Temple's inequality for a Coulomb-plus-linear potential in three dimensions

(a) A particle in three dimensions has H = −∇² + V with V = r/4 − 2/r (ħ²/2m = 1). E₀ is its lowest energy. Enclose E₀ from the mean and variance of H in simple states, with a proved bound on the next level.
(b) As in (a), with V = 9r − 2/r.

Bounds are rounded outwards (lower ones down, upper ones up), and energy variances are rounded up. Gaps and percentages come from the rounded numbers as printed.

(a) The ground state has no node, so work among radial states. Here ∇²ψ = ψ″ + 2ψ′/r, with weight r².

Let E₁ be the next level in this sector. The Coulomb potential V₀ = −4/r has levels eₙ = −4/(n + 1)². Since
  r(V − V₀ − 7/5) = r²/4 − 7r/5 + 2 = (1/4)(r − 14/5)² + 1/25 ≥ 0
min–max gives E₁ ≥ −1 + 7/5 = 2/5.

If E₁ ≥ ρ, then (H − E₀)(H − ρ) ≥ 0, so a state of mean energy η < ρ and variance σ² gives Temple's bounds η − σ²/(ρ − η) ≤ E₀ ≤ η. Take ρ = 2/5.

For ψ = φ = e^(−11r/10), (H + 121/100)ψ = (r/4 + 1/(5r))φ. Averaging over the normalized φ², ⟨rⁿ⁺¹⟩/⟨rⁿ⟩ = 5(n + 3)/11, so ⟨1/r²⟩ = 121/50, ⟨1/r⟩ = 11/10, ⟨r⟩ = 15/11 and ⟨r²⟩ = 300/121. Then
  (ψ, (H + 121/100)ψ) = ⟨r/4 + 1/(5r)⟩ = 15/44 + 11/50 = 617/1100
  ‖(H + 121/100)ψ‖² = ⟨r²/16 + 1/10 + 1/(25r²)⟩ = 75/484 + 1/10 + 121/1250 = 106407/302500
so η = −121/100 + 617/1100 = −357/550 and σ² = 106407/302500 − (617/1100)² < 0.0372. Thus E₀ ≥ −357/550 − 0.0372/(2/5 + 357/550) > −0.685.

So −0.685 ≤ E₀ ≤ −0.649, a gap of 2.8% of the kinetic energy (1.30). Numerically (uncertified) E₀ ≈ −0.6572. On the same scale the lower bound misses it by 2.1%, and the upper by 0.63%. By Eckart's inequality this state has a squared overlap of at least (ρ − η)/(ρ − E₀) ≥ (577/550)/(2/5 + 0.685) ≥ 0.966 with the true one.

(b) The Coulomb potential V₀ = −10/r has levels eₙ = −25/(n + 1)². Since
  r(V − V₀ − 135/8) = 9r² − 135r/8 + 8 = 9(r − 15/16)² + 23/256 ≥ 0
min–max gives E₁ ≥ −25/4 + 135/8 = 85/8.

Take ρ = 85/8.

For ψ = φ = e^(−2r), (H + 4)ψ = (9r + 2/r)φ. Averaging over the normalized φ², ⟨rⁿ⁺¹⟩/⟨rⁿ⟩ = (n + 3)/4, so ⟨1/r²⟩ = 8, ⟨1/r⟩ = 2, ⟨r⟩ = 3/4 and ⟨r²⟩ = 3/4. Then
  (ψ, (H + 4)ψ) = ⟨9r + 2/r⟩ = 27/4 + 4 = 43/4
  ‖(H + 4)ψ‖² = ⟨81r² + 36 + 4/r²⟩ = 243/4 + 36 + 32 = 515/4
so η = −4 + 43/4 = 27/4 and σ² = 515/4 − (43/4)² = 211/16. Thus E₀ ≥ 27/4 − (211/16)/(85/8 − 27/4) = 415/124 > 3.346.

For ψ = (1 + 2r)φ with φ = e^(−3r), (H − 6)ψ = (18r² − 21r + 5)φ. Averaging over the normalized φ², ⟨rⁿ⁺¹⟩/⟨rⁿ⟩ = (n + 3)/6, so ⟨r⟩ = 1/2, ⟨r²⟩ = 1/3, ⟨r³⟩ = 5/18 and ⟨r⁴⟩ = 5/18. Then
  ‖ψ‖² = ⟨4r² + 4r + 1⟩ = 4/3 + 2 + 1 = 13/3
  (ψ, (H − 6)ψ) = ⟨36r³ − 24r² − 11r + 5⟩ = 10 − 8 − 11/2 + 5 = 3/2
  ‖(H − 6)ψ‖² = ⟨324r⁴ − 756r³ + 621r² − 210r + 25⟩ = 90 − 210 + 207 − 105 + 25 = 7
so η = 6 + (3/2)/(13/3) = 165/26 and σ² = 7/(13/3) − (9/26)² = 1011/676. Thus E₀ ≥ 165/26 − (1011/676)/(85/8 − 165/26) = 5337/890 > 5.996.

For ψ = (1 + 3r + 4r²)φ with φ = e^(−4r), (H − 6)ψ = (36r³ − 61r² + 31r − 4)φ. Averaging over the normalized φ², ⟨rⁿ⁺¹⟩/⟨rⁿ⟩ = (n + 3)/8, so ⟨r⟩ = 3/8, ⟨r²⟩ = 3/16, ⟨r³⟩ = 15/128, ⟨r⁴⟩ = 45/512, ⟨r⁵⟩ = 315/4096 and ⟨r⁶⟩ = 315/4096. Then
  ‖ψ‖² = ⟨16r⁴ + 24r³ + 17r² + 6r + 1⟩ = 45/32 + 45/16 + 51/16 + 9/4 + 1 = 341/32
  (ψ, (H − 6)ψ) = ⟨144r⁵ − 136r⁴ − 23r³ + 16r² + 19r − 4⟩ = 2835/256 − 765/64 − 345/128 + 3 + 57/8 − 4 = 653/256
  ‖(H − 6)ψ‖² = ⟨1296r⁶ − 4392r⁵ + 5953r⁴ − 4070r³ + 1449r² − 248r + 16⟩ = 25515/256 − 172935/512 + 267885/512 − 30525/64 + 4347/16 − 93 + 16 = 365/128
so η = 6 + (653/256)/(341/32) = 17021/2728 and σ² = (365/128)/(341/32) − (653/2728)² < 0.211. Thus E₀ ≥ 17021/2728 − 0.211/(85/8 − 17021/2728) > 6.191.

So 6.191 ≤ E₀ ≤ 6.240, a gap of 0.98% of the kinetic energy (4.98). Numerically (uncertified) E₀ ≈ 6.2237. On the same scale the lower bounds 3.346, 5.996 and 6.191 miss it by 58%, 4.6% and 0.66%, and the upper bounds 6.750, 6.347 and 6.240 by 11%, 2.5% and 0.33%. By Eckart's inequality the last state has a squared overlap of at least (ρ − η)/(ρ − E₀) ≥ (2991/682)/(85/8 − 6.191) ≥ 0.989 with the true one.